A wire network of four cells at flux 3/10 per square

1 1 1 2 ·
1 1 3 4 4

Equal digits mark the unit squares of one cell, and thin wires follow the cells' outlines. With f = 3/10 flux quanta per square, bound the lowest eigenvalue λ of (−i d/ds − a)², where a is the vector potential along a wire and junctions are Kirchhoff. In a superconductor, λ sets the Little–Parks shift of Tc.

Bounds are rounded outwards (lower ones down, upper ones up). Percentages come from the printed bounds.

From the picture's lower left corner, the junctions are at A(3, 2), B(3, 1), C(4, 1), D(2, 0), E(3, 0). A ring of length P whose flux is δ from an integer costs at least (2πδ/P)². Share out each wire's kinetic energy among rings:

cells enclosed | wires | P | flux | level | share | share×level ≥
1 | AB AD BD | 10 | 3/2 | π²/100 | 2/3 | 0.0657
2 | AB AC BC | 4 | 3/10 | 9π²/400 | 1/3 | 0.0740
3 | BD BE DE | 4 | 3/10 | 9π²/400 | 1/3 | 0.0740
4 | BC BE CE | 6 | 3/5 | 4π²/225 | 1/2 | 0.0877
1, 2, 3, 4 | AC AD CE DE | 14 | 27/10 | 9π²/4900 | 1/3 | 0.0060

No wire's shares may exceed 1 in all, and each wire collects share×level from every ring through it. The phase θ is for later.

wire | cells beside it | ℓ | θ = 2πf∫x dy | share used | cost per probability
AB | 1, 2 | 1 | −9π/5 | 1 | 0.0657 + 0.0740 = 0.1397
AC | 2 | 2 | −12π/5 | 2/3 | 0.0740 + 0.0060 = 0.0800
AD | 1 | 7 | 0 | 1 | 0.0657 + 0.0060 = 0.0717
BC | 2, 4 | 1 | 0 | 5/6 | 0.0740 + 0.0877 = 0.1617
BD | 1, 3 | 2 | −6π/5 | 1 | 0.0657 + 0.0740 = 0.1397
BE | 3, 4 | 1 | −9π/5 | 5/6 | 0.0740 + 0.0877 = 0.1617
CE | 4 | 4 | −3π | 5/6 | 0.0877 + 0.0060 = 0.0937
DE | 3 | 1 | 0 | 2/3 | 0.0740 + 0.0060 = 0.0800

The cheapest wire bounds the whole, so λ ≥ 0.0717, set by AD. From above, London's trial state has constant modulus. If its phase winds (2, 0, 0, 1) times around the cells, its loop currents 2πj obey Kirchhoff's equations, with lengths as resistances and winding − flux as the source:

10j₁ − j₂ − 2j₃ = 2 − 3/2
−j₁ + 4j₂ − j₄ = −3/10
−2j₁ + 4j₃ − j₄ = −3/10
−j₂ − j₃ + 6j₄ = 1 − 3/5

Thus j ≈ (0.03574, −0.05348, −0.04455, 0.05033), and Σj×(right side) ≈ 0.06741. Times 4π², over the total length 19, this gives λ ≤ 0.1401. The windings (1, 0, 0, 1) give the next-lowest value, 0.2319.

Solving on each wire gives an exact count. The levels below k² number Σ⌊kℓ/π⌋ plus the negative pivots of the Hermitian matrix with diagonal Σ cot kℓ and off-diagonals −Σexp(iθ)/sin kℓ.

Here every kℓ is below π, so only the pivots count.

k | pivots, A to E | count
0.3268 | 3.38, 7.29, 2.48, 2.68, 0.0020 | 0
0.3269 | 3.38, 7.29, 2.48, 2.67, −0.0068 | 1

The count gives 0.106798 ≤ λ ≤ 0.106864. The rings reach 67% of that upper bound, and London's exceeds it by 31%.

The three methods at this and other fields:

flux f | rings' bound, best shares | λ | London's bound | windings
1/16 | 0.0306 | 0.0451 to 0.0452 | 0.0482 | (0, 0, 0, 0)
1/8 | 0.0370 | 0.0624 to 0.0625 | 0.0669 | (1, 0, 0, 0)
3/16 | 0.0460 | 0.0718 to 0.0719 | 0.125 | (1, 0, 0, 0)
1/4 | 0.0757 | 0.112 to 0.113 | 0.154 | (1, 0, 0, 1)
3/10 | 0.0739 | 0.106798 to 0.106864 | 0.141 | (2, 0, 0, 1)
3/8 | 0.0322 | 0.100 to 0.101 | 0.153 | (2, 0, 0, 1)
1/2 | 0.0889 | 0.119 to 0.120 | 0.286 | (2, 1, 1, 1)